Bosons at fillings 2/3, 3/2 and 10 of the n = 1 Landau level, between two metal gates

Spinless bosons on the infinite plane are confined to the n = 1 Landau level, with ν particles per flux quantum. Lengths are in magnetic lengths. Metal planes lie at distance 0.8 on both sides. The pair potential is v(r) = Σⱼ (−1)ʲ/√(r² + 2.56j²), summed over all integers j, with transform v̂(k) = 2π tanh(0.8k)/k. The level's form factor is F = 1 − (1/2)x, with x = k². We bound ε, the least interaction energy per particle less the uniform mean field, in this projected model.

Bounds are rounded outwards: lower ones and their terms down, and upper ones (the trial states' energies) up. Gaps and percentages come from the printed numbers.

The guiding centres Rⱼ have a structure factor s = ⟨|Σⱼ exp(ik·Rⱼ)|²⟩/N ≥ 0, averaged over angles and without the mean density's peak. Write x = k² and [f] = ∫s f exp(−x/2) dx. A particle has on average aₘ = 2ν − 2(−1)ᵐ + [Lₘ] ≥ 0 partners of relative angular momentum m, with Laguerre's Lₘ(x). The statistics make aₘ = 0 for odd m. With U = (1 − (1/2)x)² v̂/(4π), ε = ε₀ + [U]/2, where ε₀ = −½∫U exp(−x/2) dx = −0.2310, rounded down. Since s ≥ 0, any W ≤ U has [W] ≤ [U]. A certificate is a W whose moment the constraints bound from below. Interval arithmetic proves each inequality for all x > 0.

ν = 2/3.
W = −0.046L₁ + 0.07L₂ + 0.004L₃ = 0.028 − 0.106x + 0.082x²/2 − 0.004x³/6 ≤ U

x | 0.5 | 1 | 2 | 3.1 | 4 | 7 | 10 | 17.1
U | 0.2037 | 0.0830 | 0 | 0.0762 | 0.2304 | 1.147 | 2.498 | 6.874
W | −0.0148 | −0.0377 | −0.0253 | 0.0735 | 0.2173 | 1.066 | 2.401 | 6.871

So [W] = 0.224 − 0.056ν + 0.07a₂, and ε ≥ −0.2310 + 0.0933 = −0.1377.

ν = 3/2.
W = −0.045L₁ + 0.061L₂ + 0.003L₃ = 0.019 − 0.086x + 0.07x²/2 − 0.003x³/6 ≤ U

x | 0.5 | 1 | 2 | 2.8 | 4 | 7 | 10 | 15
U | 0.2037 | 0.0830 | 0 | 0.0417 | 0.2304 | 1.147 | 2.498 | 5.432
W | −0.0153 | −0.0325 | −0.0170 | 0.0416 | 0.2030 | 0.9605 | 2.159 | 4.917

So [W] = 0.206 − 0.038ν + 0.061a₂, and ε ≥ −0.2310 + 0.0745 = −0.1565.

ν = 10.
W = −0.0114L₁ + 0.0179L₂ − 0.0155L₃ + 0.0017L₅ = −0.0073 + 0.0136x − 0.0116x²/2 − 0.0015x³/6 + 0.0085x⁴/24 − 0.0017x⁵/120 ≤ U

x | 0.5 | 1 | 2 | 4 | 7 | 10 | 16.7
U | 0.2037 | 0.0830 | 0 | 0.2304 | 1.147 | 2.498 | 6.591
W | −0.0020 | 0.0006 | −0.0001 | 0.0145 | 0.3302 | 1.424 | 6.583

So [W] = 0.0862 + 0.0146ν + 0.0179a₂, and ε ≥ −0.2310 + 0.1161 = −0.1149.

From above, a condensate with one vortex in each cell of area 2π has ε = νΣU(G²) exp(−G²/2), over nonzero reciprocal vectors. The triangular lattice's first shells, of six each, have G² = 4π/√3 times 1, 3 and 4, where U = 1.248, 10.46 and 16.94. The table sums all shells, unrounded, and its rhombic lattice is the best of 93 shapes tried. Laughlin's 1/p state has aₘ = 0 for m < p, so its energy is at most the largest that the constraints then allow.

State | ν = 2/3 | ν = 3/2 | ν = 10
triangular vortex lattice | 0.134 | 0.301 | 2.003
square vortex lattice | 0.122 | 0.273 | 1.820
rhombic vortex lattice, diagonals 1 : √27.5 | 0.035 | 0.077 | 0.511
domains of Laughlin's 1/2 and a vortex lattice | 0.075 (lattice at ν = 3/4) | 0.160 (lattice at ν = 7/4) | –

Optimized lower bounds follow, first from the pair constraints up to a given m, and last with one group of them left out.

Constraints | ν = 2/3 | ν = 3/2 | ν = 10 | Time
s ≥ 0 alone | −0.231 | −0.231 | −0.231 | –
m ≤ 1 | −0.231 | −0.231 | −0.231 | 0.02 s
m ≤ 3 | −0.136 | −0.154 | −0.208 | 0.05 s
m ≤ 5 | −0.136 | −0.148 | −0.114 | 0.05 s
m ≤ 7 | −0.135 | −0.148 | −0.114 | 0.04 s
m ≤ 11 | −0.135 | −0.145 | −0.102 | 0.06 s
m ≤ 15 | −0.135 | −0.145 | −0.102 | 0.1 s
m ≤ 19 | −0.134 | −0.144 | −0.101 | 0.1 s
m ≤ 19 without the statistics' zeros | −0.185 | −0.231 | −0.231 | –
m ≤ 19 without aₘ ≥ 0 | −0.216 | −0.209 | −0.132 | –

With gaps relative to |ε₀|:
At ν = 2/3, −0.134 ≤ ε ≤ 0.035 (73%).
At ν = 3/2, −0.144 ≤ ε ≤ 0.077 (96%).
At ν = 10, −0.101 ≤ ε ≤ 0.511 (265%).

The first amplitudes at the relaxations' optima are uncertified, and 0 means under 0.0005.

m | 0 | 2 | 4 | 6
pseudopotential Vₘ | 0.176 | 0.126 | 0.0109 | 0.00195
ν = 2/3: aₘ with pair constraints | 0.99 | 0 | 8.06 | 1.64
in the best trial state | 2.16 | 1.35 | 3.74 | 4.71
ν = 3/2: aₘ with pair constraints | 4.29 | 0 | 12.75 | 8.80
in the best trial state | 4.86 | 3.04 | 8.42 | 10.59
ν = 10: aₘ with pair constraints | 40.10 | 0 | 53.48 | 69.97
in the best trial state | 32.42 | 20.30 | 56.16 | 70.58